Choosing N-representability conditions beyond P, Q and G: 8 electrons in 7 orbitals of the molecule B=C(C)O with its C2–O bond stretched to 1.95 Å

The molecule C₂H₅BO (SMILES B=C(C)O, with its heavy atoms numbered from the left), with its C2–O bond stretched from 1.40 to 1.95 Å. Bond lengths in Å: C2–C3 1.51; C3–H8 1.09. We keep 8 electrons in 7 localized RHF/cc-pVDZ orbitals, and freeze the other 22. Filled in the mean field: 1 = σ(C2–C3), 2 = σ(C2–O), 3 = σ(C3–H8), 4 = p(O). Empty: 5 = σ*(C2–O), 6 = σ*(C3–H8), 7 = σ*(C2–C3).

H = Σ h_pq E_pq + ½ Σ (pq|rs)(E_pq E_rs − δ_qr E_ps), where E_pq = a_p†a_q + b_p†b_q, and a and b annihilate up and down electrons. Our bounds are for this finite model, defined by these rounded integrals, with h_pq = h_qp, (pq|rs) = (qp|rs) = (rs|pq) and all others zero. Repulsion integrals under 8 were replaced by their mean field. All energies are in millihartree.
h11 = −3324, h22 = −3229, h33 = −2914, h44 = −3103, h55 = −2858, h66 = −2041, h77 = −2393, h12 = −98, h13 = −145, h15 = −75, h16 = −47, h17 = −37, h23 = −1, h25 = 170, h27 = −32, h34 = −3, h35 = 2, h36 = −190, h37 = 89, h56 = −25, h57 = −138, h67 = 39
(11|11) = 698, (11|22) = 322, (11|33) = 400, (11|44) = 226, (11|55) = 416, (11|66) = 405, (11|77) = 635, (22|22) = 583, (22|33) = 211, (22|44) = 548, (22|55) = 539, (22|66) = 208, (22|77) = 317, (33|33) = 691, (33|44) = 178, (33|55) = 237, (33|66) = 630, (33|77) = 424, (44|44) = 764, (44|55) = 465, (44|66) = 175, (44|77) = 222, (55|55) = 587, (55|66) = 235, (55|77) = 412, (66|66) = 627, (66|77) = 431, (77|77) = 631
(12|12) = 11, (13|13) = 16, (15|15) = 23, (16|16) = 16, (17|17) = 151, (24|24) = 30, (25|25) = 179, (27|27) = 11, (36|36) = 152, (37|37) = 21, (45|45) = 17, (57|57) = 25, (67|67) = 22
(11|13) = 16, (11|15) = −11, (11|17) = 20, (11|25) = 107, (11|27) = 27, (11|36) = 88, (11|37) = −31, (11|67) = −9, (22|12) = 21, (22|15) = 25, (22|17) = 62, (22|25) = −79, (22|27) = −10, (22|35) = 8, (22|36) = 14, (22|37) = −13, (22|57) = 20, (33|13) = 23, (33|16) = 24, (33|17) = −89, (33|23) = −10, (33|25) = 34, (33|27) = 19, (33|35) = −17, (33|37) = −11, (33|67) = −14, (44|12) = 11, (44|15) = 18, (44|17) = 28, (44|25) = −189, (44|27) = −18, (44|57) = 24, (55|12) = 21, (55|15) = 19, (55|17) = 101, (55|25) = 18, (55|35) = 10, (55|36) = 24, (55|37) = −18, (66|13) = 15, (66|16) = 16, (66|17) = −95, (66|23) = −9, (66|25) = 34, (66|27) = 20, (66|35) = −15, (77|13) = 12, (77|15) = −8, (77|25) = 106, (77|27) = 25, (77|36) = 101, (77|37) = −23
(12|15) = 15, (12|17) = 14, (12|57) = 13, (13|16) = 13, (13|17) = −8, (13|37) = −15, (13|67) = −15, (15|27) = 10, (15|57) = 21, (16|37) = −13, (16|67) = −17, (17|25) = 41, (17|35) = 8, (17|36) = −40, (24|45) = −21, (25|27) = 15, (25|36) = 11, (25|57) = −13, (27|57) = 12, (37|67) = 18

How cheaply can we bound the energy E of the lowest singlet to within 0.2? The variational 2-RDM (two-electron reduced density matrix) lower bound, or bootstrap, is a semidefinite program. Its unknowns are the one- and two-body moments (expectation values), and it minimizes ⟨H⟩ under conditions that the true state meets. The moments that it finds, the minimizer, need not be those of any state. They can be taken real, and averaged over spin rotations. We start with the sum rules ⟨N⟩ = 8, ⟨E_pq N⟩ = 8⟨E_pq⟩ and ⟨S²⟩ = 0, and with ⟨O†O⟩ ≥ 0 for every O that removes two electrons (the P condition), adds two (Q) or moves one (G). At each step we try further conditions, going on to larger ones, up to a limit, if none gains much. We shortlist them by their results, and from that list keep the cheapest that meets the target, or else the cheapest that gains at least half as much as the best.

For orbital 1, say, α1 = a1†a1, β1 = b1†b1, α1′ = 1 − α1, n1 = E11, m1 = 2 − n1, S1 is its spin, and z1, s1 and d1 project on zero, single and double occupation. A configuration lists the number of electrons in each orbital. The upper bound comes from a truncated configuration-interaction (CI) trial state, here multireference CISD (up to two electrons moved from 2222000, 2022200 or 2202020), at −15046.517. Its main configurations, with their weights rounded down, are 2222000 94.1%, 2022200 3.7%, 2202020 0.74%, 0222002 0.59%, 2122100 0.19%, 1122101 0.14%. We build several such states with the help of full CI, which is affordable here, and pick one with a small error. Full CI also guides the search, by showing how much is left to gain. Numbers are computed in floating point unless they are called proved. Proved bounds are rounded outwards. Unproved energies and gains can be off by 1 in their last digit, as we round them so that they add up. Working uses the printed numbers, an expectation value given without working uses the unrounded moments, and a 0 may be a small number rounded.

Step 1. P, Q and G give −15049.702, which leaves a gap of 3.185. We show a few of the moments, rounded, in units of 10⁻⁴. We mostly pick ones that differ a lot from the trial state's, or that a test below depends on.
moment | meaning | trial state | minimizer
z1 | σ(C2–C3) empty | 65 | 80
m1m2 | holes in σ(C2–C3) times holes in σ(C2–O) | 29 | 134
m1n5 | holes in σ(C2–C3) times electrons in σ*(C2–O) | 35 | 148
m1n7 | holes in σ(C2–C3) times electrons in σ*(C2–C3) | 282 | 335
E71² | a pair from σ(C2–C3) to σ*(C2–C3) | −1578 | −1670
E21E75 | electrons from σ(C2–C3) to σ(C2–O) and from σ*(C2–O) to σ*(C2–C3) | −178 | −293
E51E72 | electrons from σ(C2–C3) to σ*(C2–O) and from σ(C2–O) to σ*(C2–C3) | −21 | −312
Against the trial state, the minimizer changes the terms of H that move no electrons by +3.71. Among the others, it saves most on moving two electrons from σ(C2–C3) and σ(C2–O) to σ*(C2–O) and σ*(C2–C3) (−1.47), then a pair from σ(C2–C3) to σ*(C2–C3) (−1.38), then a pair from σ(C2–C3) to σ*(C2–O) (−0.79).
With K = n5 + n6 + n7 electrons excited, ⟨K(K − 1)⟩/⟨K⟩ would be 1 for double excitations alone. It is 1.03 in the trial state and 1.37 in the minimizer, whose excitations come in larger bunches.

Erdahl's T1 condition is ⟨O†O + OO†⟩ ≥ 0 for any sum O of products of three annihilators. The three-body terms cancel. T2 is like T1, but for products of a creator followed by two annihilators. The negative eigenvalues of the whole T1 matrix, over spin orbitals, add up to −703 in those units, with most weight on products of the orbitals 157 (19%), 236 (14%), 125 (8%) and 257 (6%). Those of T2 add up to −3353, led by 2†17 (6%), 5†25 (4%), 5†36 (3%) and 7†25 (3%).

To find the numbered tests, we scan thousands of simple inequalities at the minimizer, and pick a few that it breaks, favouring short ones with a large estimated gain.

(1) This tests the amplitude for moving two electrons from σ(C2–C3) and σ*(C2–O) to σ(C2–O) and σ*(C2–C3) with the T2 operators u = b1†a1a7, v = b3†a1a6 and w = b2†a1a5, writing (u,v) for ⟨u†v + vu†⟩.
(u,u) = ⟨α1β1′α7 + α1′β1α7′⟩ = ⟨½ m1 − z1 + ⅔ S1·S7⟩ = ½(182) − 80 + ⅔(−15) = 1
(v,v) = ⟨α1β3′α6 + α1′β3α6′⟩ = ⟨½ m1 − ¼ m1m3 − ¼ m1n6 + ¼ m3n6 + ⅓ S1·S3 + ⅓ S1·S6 + ⅓ S3·S6⟩ = ½(182) − ¼(71) − ¼(68) + ¼(355) + ⅓(−6) + ⅓(7) + ⅓(−7) = 143
(w,w) = ⟨α1β2′α5 + α1′β2α5′⟩ = ⟨½ m1 − ¼ m1m2 − ¼ m1n5 + ¼ m2n5 + ⅓ S1·S2 + ⅓ S1·S5 + ⅓ S2·S5⟩ = ½(182) − ¼(134) − ¼(148) + ¼(1653) + ⅓(−13) + ⅓(10) + ⅓(−23) ≈ 425
(u,v) = ⟨−a7†b3†b1a6⟩ = ⟨−⅓ E31E76 − ⅙ E71E36⟩ = −⅓(126) − ⅙(−89) ≈ −27.2
(u,w) = ⟨−a7†b2†b1a5⟩ = ⟨−⅓ E21E75 − ⅙ E71E25⟩ = −⅓(−293) − ⅙(199) = 64.5
(v,w) = ⟨−a6†b2†b3a5⟩ = ⟨−⅓ E23E65 − ⅙ E63E25⟩ = −⅓(−58) − ⅙(76) ≈ 6.7
For O = 10u + 2v − w, (O,O) = 100(1) + 4(143) + 425 + 40(−27.2) − 20(64.5) − 4(6.7) ≈ −1308, which is impossible. The trial state gives 285.

(2) An odd number of electrons in σ(C2–C3), σ*(C2–O) and σ*(C2–C3) leaves a net spin. With Y = m1 − n5 − n7 + 1 and T = S1 + S5 + S7, Y + 2Tz is odd, so its square is at least 1, and averaging over rotations gives 3Y² + 4T² ≥ 3.
⟨Y²⟩ = ⟨1 + 3 m1 − n5 − n7 + 2 z1 + 2 d5 + 2 d7 − 2 m1n5 − 2 m1n7 + 2 n5n7⟩ = 10000 + 3(182) − 852 − 188 + 2(80) + 2(405) + 2(78) − 2(148) − 2(335) + 2(106) = 9878
⟨T²⟩ = ⟨¾ s1 + ¾ s5 + ¾ s7 + 2 S1·S5 + 2 S1·S7 + 2 S5·S7⟩ = ¾(23) + ¾(41) + ¾(32) + 2(10) + 2(−15) + 2(−18) = 26
⟨3Y² + 4T² − 3⟩ = 3(9878) + 4(26) − 30000 = −262, which is impossible. The trial state gives 41.

Braces limit O to some orbitals. Three sets in braces give the orbitals for each of O's three factors. Doublet or quartet limits O to that spin. We can ask that a few orbitals have a positive reduced density matrix, with only the electron numbers and spins that the other orbitals can complete. Its higher moments are new unknowns, shared with any other condition on those orbitals.
A condition's cost is its number of Lagrange multipliers: one for an equation or inequality, and r(r + 1)/2 for each spin block with r rows, which makes 3724 for P, Q and G. Its least eigenvalue is that of its matrix at the current minimizer, in the moments' units, with a row for each distinct product of operators. Its gain is the rise in the bound when we add it and solve again. A density matrix has a row for each allowed state. Higher moments are chosen to make the least eigenvalue as large as possible, even where kept conditions share them.
To search for good orbitals for a type of condition, we estimate the gains of many choices, solve with up to three of the most promising, and list the best. Other candidates may just take the orbitals of a numbered test. In all we solve with 14 conditions, and list 7.
condition | cost | least eigenvalue | gain
(2) alone | 1 | – | 0.061
density matrix of {1,5,7} | 105 | −1.3 | 0.538
quartet T2 on {1,2,6}†{1,2,7}{2,5,7} | 171 | −21 | 0.732
T2 on {1,2,3}†{1}{5,6,7} | 216 | −19 | 0.653
T1 on {1,7}{1,3,5,6}{3,5,6,7} | 573 | −20 | 1.428
T2 on {1,2,5}†{5,7}{1,2,7} | 681 | −31 | 0.902
T1 on {1,3,5,6,7} | 875 | −21 | 1.614
We keep T1 on {1,7}{1,3,5,6}{3,5,6,7}, and the gap falls to 1.757.

Step 2.
moment | meaning | trial state | minimizer
z1 | σ(C2–C3) empty | 65 | 75
m1n5 | holes in σ(C2–C3) times electrons in σ*(C2–O) | 35 | 116
m3n5 | holes in σ(C3–H8) times electrons in σ*(C2–O) | 17 | 94
E21E75 | electrons from σ(C2–C3) to σ(C2–O) and from σ*(C2–O) to σ*(C2–C3) | −178 | −278
E51E72 | electrons from σ(C2–C3) to σ*(C2–O) and from σ(C2–O) to σ*(C2–C3) | −21 | −309
⟨K(K − 1)⟩/⟨K⟩ is 1.32, against 1.03 in the trial state.

The negative eigenvalues of T1 add up to −340, led by 125 (14%), 127 (14%), 257 (11%) and 157 (11%). Those of T2 add up to −1944, led by 5†25 (6%), 2†25 (5%), 2†17 (4%) and 1†17 (4%).

(3) This tests the amplitude for moving two electrons from σ(C2–C3) and σ*(C2–O) to σ(C2–O) and σ*(C2–C3) with the T2 operators u = b1†a1a7, v = b1†a2a5 and w = b2†a1a5.
(u,u) = ⟨α1β1′α7 + α1′β1α7′⟩ = ⟨½ m1 − z1 + ⅔ S1·S7⟩ = ½(174) − 75 + ⅔(−15) = 2
(v,v) = ⟨β1′α2α5 + β1α2′α5′⟩ = ⟨½ m2 − ¼ m1m2 + ¼ m1n5 − ¼ m2n5 + ⅓ S1·S2 + ⅓ S1·S5 + ⅓ S2·S5⟩ = ½(852) − ¼(100) + ¼(116) − ¼(1653) + ⅓(−5) + ⅓(6) + ⅓(−22) = 9.75
(w,w) = ⟨α1β2′α5 + α1′β2α5′⟩ = ⟨½ m1 − ¼ m1m2 − ¼ m1n5 + ¼ m2n5 + ⅓ S1·S2 + ⅓ S1·S5 + ⅓ S2·S5⟩ = ½(174) − ¼(100) − ¼(116) + ¼(1653) + ⅓(−5) + ⅓(6) + ⅓(−22) ≈ 439
(u,v) = ⟨a1†a7†a5a2⟩ = ⟨⅙ E12E75 − ⅙ E72E15⟩ = ⅙(−11) − ⅙(−12) ≈ 0.2
(u,w) = ⟨−a7†b2†b1a5⟩ = ⟨−⅓ E21E75 − ⅙ E71E25⟩ = −⅓(−278) − ⅙(185) ≈ 62
(v,w) = ⟨−a2†b2†b1a1⟩ = ⟨−½ E21²⟩ = −½(64) = −32
For O = 7u − 2v − w, (O,O) = 49(2) + 4(9.75) + 439 − 28(0.2) − 14(62) + 4(−32) ≈ −426, which is impossible. The trial state gives 236. Mixing in 426/662 ≈ 64% of the trial state would repair it, so alone it can close at most that much of the gap.

T2′ extends T2 by letting each of its two squares add its own single annihilators, on any of the same orbitals, to O.
We solve with 17 conditions, and list 7.
condition | cost | least eigenvalue | gain
(3) alone | 1 | – | 0.259
density matrix of {2,5,7} | 105 | −1.2 | 0.183
T2 on {1,2}†{1,2}{5,7} | 172 | −12 | 0.351
T1 on {1,2,7}{2,3,5}{1,3,5,7} | 721 | −22 | 0.674
T2′ on {2,5}†{1,2,7}{1,5,7} | 744 | −34 | 0.557
quartet T2 on {1,2,5,7}†{1,3,5,7}{2,3,5,7} | 820 | −21 | 0.735
T1 on {1,2,3,5,7} | 875 | −22 | 0.744
We keep T1 on {1,2,7}{2,3,5}{1,3,5,7}, and the gap falls to 1.083.

Step 3. The unit is now 10⁻⁵.
moment | meaning | trial state | minimizer
z4 | p(O) empty | 15 | 41
m3n5 | holes in σ(C3–H8) times electrons in σ*(C2–O) | 169 | 862
n5n6 | electrons in σ*(C2–O) times electrons in σ*(C3–H8) | 160 | 848
S1·S4 | spin correlation of σ(C2–C3) and p(O) | 0 | 25
E51E72 | electrons from σ(C2–C3) to σ*(C2–O) and from σ(C2–O) to σ*(C2–C3) | −209 | −938
⟨K(K − 1)⟩/⟨K⟩ is 1.22, against 1.03 in the trial state.

The negative eigenvalues of T1 add up to −1873, led by 367 (9%), 125 (9%), 236 (7%) and 356 (6%). Those of T2 add up to −9425, led by 5†25 (5%), 2†25 (4%), 7†25 (3%) and 6†36 (3%).

(4) The spin of σ(C2–C3) can couple to p(O) only while that holds one electron, and S1·S4 is −¾ in a singlet and ¼ in a triplet. So S1·S4 ≤ ¼ s4.
⟨¼ s4 − S1·S4⟩ = ¼(32) − 25 = −17, which is impossible. The trial state gives 0.

(5) W = S3·S4 − 3 S1·S4 vanishes unless p(O) has an unpaired electron. If only orbital 3 has one too, W ≥ −¾, and if only 1 has, W ≥ −¾. If both have, W is −½ in the quartet and ½ ± ½√13 in the doublets. So, rounding down, W ≥ −(11/8) s4.
⟨(11/8) s4 + S3·S4 − 3 S1·S4⟩ = (11/8)(32) + (−23) − 3(25) = −54, which is impossible. The trial state gives 0.

We solve with 20 conditions, and list 10.
condition | cost | least eigenvalue | gain
(4) alone | 1 | – | 0.018
density matrix of {1,4} | 15 | −8.7 | 0.018
density matrix of {1,3,6} | 105 | −1.6 | 0.063
(5) for every choice of orbitals | 210 | – | 0.021
quartet T2 on {1,2,3}†{1,5,6,7}{2,5,6,7} | 465 | −34 | 0.095
T1 on {1,6}{1,3,5,7}{3,5,6,7} | 573 | −30 | 0.097
T2′ on {1,2}†{2,5,7}{1,2,5,7} | 819 | −41 | 0.047
T1 on {1,2,3,5,7} | 875 | −44 | 0.070
T1 on {1,3,5,6,7} | 875 | −34 | 0.144
density matrix of {1,2,5,7} | 902 | −1.6 | 0.262
The last addition has cut the gain of T1 on {1,2,3,5,7} from 0.744 to 0.070. We keep T1 on {1,3,5,6,7}, and the gap falls to 0.939.

Step 4.
moment | meaning | trial state | minimizer
z4 | p(O) empty | 15 | 40
m3n5 | holes in σ(C3–H8) times electrons in σ*(C2–O) | 169 | 745
n5n6 | electrons in σ*(C2–O) times electrons in σ*(C3–H8) | 160 | 738
S1·S4 | spin correlation of σ(C2–C3) and p(O) | 0 | 22
E51E72 | electrons from σ(C2–C3) to σ*(C2–O) and from σ(C2–O) to σ*(C2–C3) | −209 | −855
Against the trial state, the minimizer changes the terms of H that move no electrons by +2.03. Among the others, it saves most on moving two electrons from σ(C2–C3) and σ(C2–O) to σ*(C2–O) and σ*(C2–C3) (−0.64), then two electrons from σ(C2–C3) and σ(C3–H8) to σ*(C3–H8) and σ*(C2–C3) (−0.39), then a pair from σ(C2–O) to σ*(C2–O) (−0.38).

The negative eigenvalues of T1 add up to −1349, led by 367 (9%), 125 (9%), 167 (8%) and 127 (7%). Those of T2 add up to −7284, led by 5†25 (6%), 2†25 (5%), 7†25 (3%) and 2†27 (3%).

(6) This tests the spins and occupations of σ(C2–C3) and p(O) with the T2′ operators u = b4†b1a4, v = α4′a1 and w = β4′a1.
(u,u) = ⟨β1α4β4′ + β1′α4′β4⟩ = ⟨½ m4 − z4 − ⅔ S1·S4⟩ = ½(102) − 40 − ⅔(22) ≈ −3.7, which is already impossible
(v,v) = ⟨α1α4′ + α1′α4′⟩ = ⟨½ m4⟩ = ½(102) = 51
(w,w) = ⟨α1β4′ + α1′β4′⟩ = ⟨½ m4⟩ = ½(102) = 51
(u,v) = ⟨a1†b4†b1a4⟩ = ⟨−⅔ S1·S4⟩ = −⅔(22) ≈ −14.7
(u,w) = ⟨−a1†b4†b1a4⟩ = ⟨⅔ S1·S4⟩ = ⅔(22) ≈ 14.7
(v,w) = ⟨α4′β4′⟩ = ⟨z4⟩ = 40
For O = 2u + v − w, (O,O) = 4(−3.7) + 51 + 51 + 4(−14.7) − 4(14.7) − 2(40) ≈ −110, which is impossible. The trial state gives 0.

(7) The spin of p(O) can't pair fully with σ(C3–H8), σ*(C2–O) and σ*(C3–H8) at once. They have spin j ≤ 3/2, and its product with a spin ½ is at least −(j + 1)/2. So S4·(S3 + S5 + S6) ≥ −(5/4) s4.
⟨(5/4) s4 + S3·S4 + S4·S5 + S4·S6⟩ = (5/4)(22) + (−15) + (−11) + (−22) = −20.5, which is impossible. The trial state gives 0.

We solve with 10 conditions, and list 6.
condition | cost | least eigenvalue | gain
density matrix of {1,4} | 15 | −8.5 | 0.022
T2′ on {1,4} | 81 | −23 | 0.017
T2 on {1,2,5,7}†{1,5}{2,5} | 484 | −28 | 0.026
T1 on {1,2,3,5,7} | 875 | −41 | 0.065
density matrix of {3,4,5,6} | 902 | −0.80 | 0.029
density matrix of {1,2,5,7} | 902 | −1.5 | 0.236
We keep the density matrix of {1,2,5,7}, and the gap falls to 0.703.

Step 5.
moment | meaning | trial state | minimizer
z4 | p(O) empty | 15 | 29
m3n5 | holes in σ(C3–H8) times electrons in σ*(C2–O) | 169 | 934
n5n6 | electrons in σ*(C2–O) times electrons in σ*(C3–H8) | 160 | 986
S1·S4 | spin correlation of σ(C2–C3) and p(O) | 0 | 22
E71E52 | electrons from σ(C2–C3) to σ*(C2–C3) and from σ(C2–O) to σ*(C2–O) | −6474 | −6792
⟨K(K − 1)⟩/⟨K⟩ is 1.22, against 1.03 in the trial state.

The negative eigenvalues of T1 add up to −1703, led by 367 (9%), 167 (9%), 125 (8%) and 127 (8%). Those of T2 add up to −8544, led by 5†25 (6%), 2†25 (4%), 2†36 (4%) and 6†25 (4%).

(8) W = S4·S5 − 2 S1·S4 vanishes unless p(O) has an unpaired electron. If only orbital 5 has one too, W ≥ −¾, and if only 1 has, W ≥ −½. If both have, W is −¼ in the quartet and ¼ ± ½√7 in the doublets. So, rounding down, W ≥ −(9/8) s4.
⟨(9/8) s4 + S4·S5 − 2 S1·S4⟩ = (9/8)(35) + (−16) − 2(22) ≈ −20.6, which is impossible. The trial state gives 0.

We solve with 22 conditions, and list 12. From a long list like this one we also drop some at random, but never the best of all.
condition | cost | least eigenvalue | gain
(8) alone | 1 | – | 0.011
(8) for every choice of orbitals | 210 | – | 0.012
T1 on {1,2,4,5} | 220 | −6.4 | 0.005
T2′ on {2,3,5}†{5,6}{3,5,6} | 573 | −25 | 0.004
density matrix of {1,3,5,7} | 902 | −0.58 | 0.148
T1 on {1,2,3,5,6,7} | 2695 | −115 | 0.156
T2′ on {1,2,3,5,6,7}†{2,3,5}{2,3,6} | 5322 | −139 | 0.026
all of T1 | 6958 | −117 | 0.194
T2′ on {1,2,4,5,7} | 10455 | −33 | 0.085
T2 on {1,2,3,5,6,7}†{2,3,5,7}{1,2,3,5,7} | 12270 | −151 | 0.157
T2 on {1,2,3,5,7}†{1,2,3,5,6,7}{1,2,3,5,6,7} | 19140 | −164 | 0.291
T2′ on {1,2,3,5,6,7}†{2,3,5,6,7}{1,2,3,5,6,7} | 28848 | −351 | 0.551
We keep T2′ on {1,2,3,5,6,7}†{2,3,5,6,7}{1,2,3,5,6,7}, and the gap falls to 0.152.

These five additions cost 31919, and meet the target. Leaving out each addition in turn would lose 0.000, 0.000, 0.001, 0.004 and 0.551. So the density matrix of {1,2,5,7}, the costliest that the target can spare, could now be dropped, which would save 902 and leave a gap of 0.156. For comparison, P, Q and G would leave 0.666 with all of T1 at a cost of 6958, or 0.128 with all of T2′ at a cost of 74781.

For the conditions that we kept, the Lagrange multipliers write H as a constant plus terms with nonnegative expectation values (a sum-of-squares certificate, too long to print). Rounding them and the trial state, checking in exact arithmetic and rounding the result outwards proves −15046.670 ≤ E ≤ −15046.517.
Evaluating the certificate in the trial state shows where the remaining gap is, rounded so as to add up: 0.005 in P, 0.004 in Q, 0.030 in G, 0.002 in T1 on {1,3,5,6,7}, 0.010 in the density matrix of {1,2,5,7} and 0.101 in T2′ on {1,2,3,5,6,7}†{2,3,5,6,7}{1,2,3,5,6,7}. The other conditions have under 0.001 each. Full CI gives −15046.603, so 0.086 of the gap is the trial state's own error.